He⁺ beside a point charge of −1 at a separation of 0.8: a two-sided bound from Temple's inequality, and the terms that raise the lower bound

An electron moves around two fixed point charges on the z axis: A, of charge 2, at z = −0.4, and B, of charge −1, at z = 0.4. Its distances are a from A and b from B. E is the ground-state energy. In atomic units, without the constant Coulomb energy between A and B,
  H = −∇²/2 + V, with V = 1/b − 2/a.
The task is to bound E from both sides, without a basis set. Proved bounds are rounded outwards at each step, starting from unrounded values. The window and the final percentages come from the printed energies, and a number after “at most” is rounded up.

The configurations are |a − b| ≤ 0.8 ≤ a + b. Let c = (a² + b² − 0.64)/(2ab), the cosine of the angle between the directions to A and B. The lowest state is unique and has no nodes, so it is a function of a and b. With Δ = ∇²,
  |∇a|² = 1, |∇b|² = 1, ∇a·∇b = c, Δa = 2/a, Δb = 2/b.

Let E₁ be the next level among states of this form, or the start of their continuum if there is none. On these states (H − E)(H − E₁) ≥ 0, as no level lies between. For a trial state with mean ⟨H⟩ < E₁ and variance σ² = ⟨H²⟩ − ⟨H⟩², that gives
  ⟨H⟩ − σ²/(E₁ − ⟨H⟩) ≤ E ≤ ⟨H⟩ (Temple's inequality).
E₁ may be replaced by a proved lower bound that is still above ⟨H⟩, but not by a variational estimate, which is too high. So first bound E₁ from below.

Leaving out the nonnegative term 1/b can only lower each level. What is left is K = −∇²/2 − 2/a. This is hydrogen-like, with levels −2/n², and among all states with this angular momentum about the axis there is one with n = 1 below those with n = 2. This proves E₁ ≥ −0.5.

So use E₁ ≥ −0.5. Now take ψ = P exp(−S). For any function g,
  H(g exp(−S)) = (Wg + ∇S·∇g − Δg/2) exp(−S), with W = V + ΔS/2 − |∇S|²/2.
The variance is the mean square of Hψ/ψ − ⟨H⟩, the deviation of the local energy. Each round shows how much of it lies in a few regions, but chooses its term by scanning a fixed list of 19 terms for P and 3 for S, with S limited to three terms in all. A constant in a denominator is tried at two values, and the better is used. Terms are ranked by the lower bound that they give. The best term, one of the next four, the one with the lowest ⟨H⟩ and a few drawn at random are shortlisted and optimized more thoroughly, and the best of them is kept. A large variational calculation, which is no part of the proof, is done first to set the regions and the constants, to measure gains and to judge when to stop.
The tables below are only computed. Those of the shortlists use unrounded values, and leave out near-ties with the best. For each state that is kept, P is optimized again after S is rounded, and ⟨H⟩ and σ² are enclosed by quadrature with rigorous error bounds.

Start with S = 2.03a − 0.45b and P = 1. The local energy is
  W = 0.03/a + 0.55/b − 2.1617 + 0.9135c,
so its mean and variance follow from those of its terms, which are shown rounded:
  term | mean | covariances with the terms so far
  1/a | 1.724 | 3.2397
  1/b | 0.9314 | 0.24746, 0.28841
  c | 0.6805 | −0.29807, −0.14264, 0.14457
Then ⟨H⟩ ≈ −0.9761 and σ² ≤ 0.0593. Temple's correction is at most 0.0593/0.476 ≤ 0.125, which proves −1.102 ≤ E ≤ −0.976.

Round 1. Of four regions, which may overlap, those with the most variance are:
  region | probability | share of σ² | mean deviation there
  a < 0.3 | 9% | 28% | −0.13
  b < 0.5 | 3% | 50% | 0.31
  c < 0 | 7% | 48% | −0.40
With S = αa + βb, some shortlisted terms for P have these values of ∇S·∇g − Δg/2:
  g = b²: −3 + 2βb + 2αbc
  g = b(a − b)²: −a²/b + 6a + 2b²/a − 9b − 2ac + 4bc + 2αab − 2αb² + βa² − 4βab + 3βb² + αa²c − 4αabc + 3αb²c + 2βabc − 2βb²c
With all the parameters optimized again for each shortlisted term:
  term | its coefficient | ⟨H⟩ | σ² | lower bound
  (a − b)² in S | 0.14 | −0.97699 | 0.0129 | −1.0040
  b² in P | no gain (meaning under about 1% of what is left to gain)
  b(a − b)² in P | −0.11 | −0.97763 | 0.0333 | −1.0473
  (a − b)⁴ in S | 0.084 | −0.97702 | 0.0362 | −1.0529
Keep (a − b)² in S, although b(a − b)² in P gives a lower ⟨H⟩. Rounded, S = 2.19a − 0.52b + 0.14(a − b)² and P = 1.
Then ⟨H⟩ ≈ −0.97686 and σ² ≤ 0.0131. Temple's correction is at most 0.0131/0.476 ≤ 0.0276, which proves −1.0045 ≤ E ≤ −0.9768.

Round 2. Of four regions, which may overlap, those with the most variance are:
  region | probability | share of σ² | mean deviation there
  a < 0.3 | 10% | 17% | 0.07
  b < 0.5 | 3% | 35% | −0.09
  c < 0 | 8% | 25% | −0.10
With S = αa + βb + γ(a − b)², some shortlisted terms for P have these values of ∇S·∇g − Δg/2:
  g = a²: −3 + 2αa + 4γa(1 − c)(a − b) + 2βac
  g = 1/(1 + a + b): 1/(a(1 + a + b)²) + 1/(b(1 + a + b)²) − α(1 + c)/(1 + a + b)² − β(1 + c)/(1 + a + b)² − 2(1 + c)/(1 + a + b)³
  g = (a − b)³: −3(a − b)²/a + 3(a − b)²/b + 6(a − b)(c − 1) + 3α(1 − c)(a − b)² + 3β(a − b)²(c − 1) + 12γ(1 − c)(a − b)³
  g = 1/(2 + a): 1/(a(2 + a)²) − α/(2 + a)² + 2γ(a − b)(c − 1)/(2 + a)² − βc/(2 + a)² − 1/(2 + a)³
With all the parameters optimized again for each shortlisted term:
  term | its coefficient | ⟨H⟩ | σ² | lower bound
  a² in P | 0.089 | −0.97992 | 0.00579 | −0.9920
  1/(1 + a + b) in P | 0.52 | −0.98041 | 0.00504 | −0.9909
  (a − b)³ in P | −0.066 | −0.97703 | 0.00760 | −0.9930
  1/(2 + a) in P | −19 | −0.98010 | 0.00531 | −0.9912
Keep 1/(1 + a + b) in P. Rounded, S = 2.1a − 0.6b + 0.15(a − b)² and P = 1 + 0.5/(1 + a + b).
Then ⟨H⟩ ≈ −0.98042 and σ² ≤ 0.00509. Temple's correction is at most 0.00509/0.480 ≤ 0.0107, which proves −0.9912 ≤ E ≤ −0.9804.

Round 3. Of four regions, which may overlap, those with the most variance are:
  region | probability | share of σ² | mean deviation there
  a < 0.3 | 9% | 18% | 0.029
  b < 0.5 | 3% | 66% | −0.06
  c < 0 | 8% | 41% | −0.01
With S = αa + βb + γ(a − b)², some shortlisted terms for P have these values of ∇S·∇g − Δg/2:
  g = 1/(5 + a + b): 1/(a(5 + a + b)²) + 1/(b(5 + a + b)²) − α(1 + c)/(5 + a + b)² − β(1 + c)/(5 + a + b)² − 2(1 + c)/(5 + a + b)³
  g = 1/(0.5 + b)³: 3/(b(0.5 + b)⁴) − 3β/(0.5 + b)⁴ + 6γ(1 − c)(a − b)/(0.5 + b)⁴ − 3αc/(0.5 + b)⁴ − 6/(0.5 + b)⁵
  g = 1/(0.5 + a): 1/(a(0.5 + a)²) − α/(0.5 + a)² + 2γ(a − b)(c − 1)/(0.5 + a)² − βc/(0.5 + a)² − 1/(0.5 + a)³
  g = 1/(0.5 + b)²: 2/(b(0.5 + b)³) − 2β/(0.5 + b)³ + 4γ(1 − c)(a − b)/(0.5 + b)³ − 2αc/(0.5 + b)³ − 3/(0.5 + b)⁴
With all the parameters optimized again for each shortlisted term:
  term | its coefficient | ⟨H⟩ | σ² | lower bound
  (a − b)³ in P | −0.079 | −0.980572 | 5.21×10⁻⁴ | −0.98166
  1/(5 + a + b) in P | 7.7 | −0.980387 | 0.00498 | −0.9907
  a(a − b)² in P | −0.085 | −0.980198 | 0.00266 | −0.98574
  1/(0.5 + b)³ in P | −0.012 | −0.980431 | 0.00277 | −0.98619
  1/(0.5 + a) in P | 0.028 | −0.980406 | 0.00443 | −0.98962
  1/(0.5 + b)² in P | −0.034 | −0.980381 | 0.00279 | −0.98619
Keep (a − b)³ in P. Rounded, S = 2.09a − 0.584b + 0.197(a − b)² and P = 1 + 0.48/(1 + a + b) − 0.08(a − b)³.
Then ⟨H⟩ ≈ −0.980566 and σ² ≤ 5.28×10⁻⁴. Temple's correction is at most 5.28×10⁻⁴/0.480 ≤ 0.00110, which proves −0.98167 ≤ E ≤ −0.98056.

Round 4. Of four regions, which may overlap, those with the most variance are:
  region | probability | share of σ² | mean deviation there
  a < 0.3 | 9% | 15% | −0.010
  b < 0.5 | 3% | 54% | −0.03
  c < 0 | 8% | 36% | −0.001
With S = αa + βb + γ(a − b)², some shortlisted terms for P have these values of ∇S·∇g − Δg/2:
  g = ab: −a/b − b/a − c + αb + βa + 2γa(a − b)(c − 1) + 2γb(1 − c)(a − b) + αac + βbc
  g = (a − b)⁶: −6(a − b)⁵/a + 6(a − b)⁵/b + 30(a − b)⁴(c − 1) + 6α(1 − c)(a − b)⁵ + 6β(a − b)⁵(c − 1) + 24γ(1 − c)(a − b)⁶
  g = (a − b)⁴: −4(a − b)³/a + 4(a − b)³/b + 12(a − b)²(c − 1) + 4α(1 − c)(a − b)³ + 4β(a − b)³(c − 1) + 16γ(1 − c)(a − b)⁴
  g = 1/(0.5 + b): 1/(b(0.5 + b)²) − β/(0.5 + b)² + 2γ(1 − c)(a − b)/(0.5 + b)² − αc/(0.5 + b)² − 1/(0.5 + b)³
With all the parameters optimized again for each shortlisted term:
  term | its coefficient | ⟨H⟩ | σ² | lower bound
  ab in P | 0.025 | −0.9806272 | 4.22×10⁻⁴ | −0.981504
  (a − b)²/(a + b) in P | no gain
  (a − b)⁶ in P | −0.022 | −0.9805810 | 2.57×10⁻⁴ | −0.981115
  (a − b)⁴ in P | −0.034 | −0.9805828 | 1.46×10⁻⁴ | −0.980887
  1/(0.5 + b) in P | −0.032 | −0.9805661 | 4.34×10⁻⁴ | −0.981470
Keep (a − b)⁴ in P, although ab in P gives a lower ⟨H⟩. Rounded, S = 2.08a − 0.577b + 0.184(a − b)² and P = 1 + 0.5/(1 + a + b) − 0.102(a − b)³ − 0.034(a − b)⁴.
Then ⟨H⟩ ≈ −0.9805838 and σ² ≤ 1.47×10⁻⁴. Temple's correction is at most 1.47×10⁻⁴/0.480 ≤ 3.07×10⁻⁴, which proves −0.980891 ≤ E ≤ −0.980583.

Round 5. Of four regions, which may overlap, those with the most variance are:
  region | probability | share of σ² | mean deviation there
  b < 0.5 | 3% | 22% | 0.003
  a > 2 | 4% | 27% | −0.028
  c < 0 | 8% | 21% | 0.005
With S = αa + βb + γ(a − b)², some shortlisted terms for P have these values of ∇S·∇g − Δg/2:
  g = (a + b)²: −2(a + b)/a − 2(a + b)/b − 2(1 + c) + 2α(1 + c)(a + b) + 2β(1 + c)(a + b)
  g = (a + b)³: −3(a + b)²/a − 3(a + b)²/b − 6(1 + c)(a + b) + 3α(1 + c)(a + b)² + 3β(1 + c)(a + b)²
With all the parameters optimized again for each shortlisted term:
  term | its coefficient | ⟨H⟩ | σ² | lower bound
  (a + b)² in P | 0.0059 | −0.9806370 | 5.47×10⁻⁵ | −0.980751
  1/(0.5 + b)² in P | −0.0041 | −0.9805867 | 1.25×10⁻⁴ | −0.980848
  (a − b)/(a + b) in P | −0.0023 | −0.9805805 | 1.45×10⁻⁴ | −0.980883
  ab in P | 0.024 | −0.9806367 | 5.19×10⁻⁵ | −0.980745
  (a + b)³ in P | 0.00041 | −0.9806285 | 8.02×10⁻⁵ | −0.980795
  (a − b)²/(a + b) in P | no gain
Keep ab in P, although (a + b)² in P gives a lower ⟨H⟩. Rounded, S = 2.113a − 0.544b + 0.179(a − b)² and P = 1 + 0.36/(1 + a + b) − 0.096(a − b)³ − 0.032(a − b)⁴ + 0.024ab.
Then ⟨H⟩ ≈ −0.9806373 and σ² ≤ 5.21×10⁻⁵. Temple's correction is at most 5.21×10⁻⁵/0.480 ≤ 1.09×10⁻⁴, which proves −0.980747 ≤ E ≤ −0.980637.
Only five rounds were planned, so stop here.

The window is 1.1×10⁻⁴ wide, at most 1.2×10⁻⁴ of the binding energy below the continuum at 0. The large variational calculation gives E ≈ −0.980643 and E₁ ≤ −0.167 (computed). So 95% of the window lies below E, and a better bound on E₁ could cut Temple's correction by at most 41%.